Bazley's bounds for two electrons on a sphere around a magnetic monopole, with truncated Coulomb repulsion

Two electrons on a sphere that is pierced evenly by one flux quantum have H = ½(π₁² + π₂²) + V, with V = 8/(0.5 + r) along the chord r, for unit radius. The π are kinetic momenta, every Landau level is kept, and there is no Zeeman term. E is the lowest level with total angular momentum 0, whose states are spatially antisymmetric.

Bounds are rounded outwards (lower ones down, upper ones up). Gaps come from the printed numbers.

Write the state as f(r) times the free state in the lowest Landau level. On f, H = 1/2 + K + V, and means ⟨…⟩ have the weight r³ on [0, 2]. Here Krᵏ = ¼k(k + 4) rᵏ − k(k + 2) rᵏ⁻², so Kr² = −8 + 3r² and Kr⁴ = −24r² + 8r⁴. ⟨Krᵏ⟩ = 0 and ⟨r⟩ = 8/5 give ⟨r²⟩ = 8/3, ⟨r³⟩ = 32/7, ⟨r⁴⟩ = 8, ⟨r⁵⟩ = 128/9, ⟨r⁶⟩ = 128/5, ⟨r⁷⟩ = 512/11, ⟨r⁸⟩ = 256/3 and ⟨r⁹⟩ = 2048/13.

K has eigenfunctions f₀ = 1, f₁ = 1 − (3/8)r² and f₂ = 1 − r² + (5/24)r⁴, at 0, 3 and 8, and ⟨f₁²⟩ = ⟨1 − (3/4)r² + (9/64)r⁴⟩ = 1 − 2 + 9/8 = 1/8 and ⟨f₂²⟩ = ⟨1 − 2r² + (17/12)r⁴ − (5/12)r⁶ + (25/576)r⁸⟩ = 1 − 16/3 + 34/3 − 32/3 + 100/27 = 1/27. If P projects on the first n, Schwarz's inequality gives Bazley's V ≥ P(PV⁻¹P)⁻¹P. K plus this smaller operator is an n × n matrix with all other levels untouched, so its levels are lower bounds. V⁻¹ = (0.5 + r)/8 needs
⟨f₀|0.5 + r|f₀⟩ = ⟨1/2 + r⟩ = 1/2 + 8/5 = 21/10
⟨f₀|0.5 + r|f₁⟩ = ⟨1/2 + r − (3/16)r² − (3/8)r³⟩ = 1/2 + 8/5 − 1/2 − 12/7 = −4/35
⟨f₁|0.5 + r|f₁⟩ = ⟨1/2 + r − (3/8)r² − (3/4)r³ + (9/128)r⁴ + (9/64)r⁵⟩ = 131/560
⟨f₀|0.5 + r|f₂⟩ = ⟨1/2 + r − (1/2)r² − r³ + (5/48)r⁴ + (5/24)r⁵⟩ = −8/945
⟨f₁|0.5 + r|f₂⟩ = ⟨1/2 + r − (11/16)r² − (11/8)r³ + (7/24)r⁴ + (7/12)r⁵ − (5/128)r⁶ − (5/64)r⁷⟩ = −268/10395
⟨f₂|0.5 + r|f₂⟩ = ⟨1/2 + r − r² − 2r³ + (17/24)r⁴ + (17/12)r⁵ − (5/24)r⁶ − (5/12)r⁷ + (25/1152)r⁸ + (25/576)r⁹⟩ = 6079/90090.
Normalized, V⁻¹ ≈ [[0.2625, −0.04041, −0.005499], [−0.04041, 0.2339, −0.04736], [−0.005499, −0.04736, 0.2277]], which is inverted before rounding.
n = 1 gives the level 8/(21/10) ≈ 3.810, but f₁ stays at 3, so only E − 1/2 ≥ 3.
For n = 2, inverting and adding K gives [[3.9136, 0.6760], [0.6760, 7.3916]], with lowest eigenvalue 5.6526 − √(1.739² + 0.6760²) ≈ 3.787 < 8, so E − 1/2 ≥ 3.786.
For n = 3, inverting and adding K gives [[3.927, 0.728, 0.246], [0.728, 7.598, 0.974], [0.246, 0.974, 12.600]], with lowest eigenvalue 3.787 < 15, so E − 1/2 ≥ 3.787.

Rayleigh–Ritz in the same functions gives upper bounds. Here are the bounds on E − 1/2, with gaps relative to V's shift of this level, about 3.79.
n | lower | upper | gap
1 | 3.000 | 3.931 | 25%
2 | 3.7868 | 3.7882 | 0.037%
4 | 3.78735 | 3.78748 | 0.0034%
8 | 3.7874439 | 3.7874500 | 0.00016%
16 | 3.78744929 | 3.78744947 | 4.7×10⁻⁶%
32 | 3.7874494563 | 3.7874494597 | 9.0×10⁻⁸%
Altogether 4.2874494563 ≤ E ≤ 4.2874494597.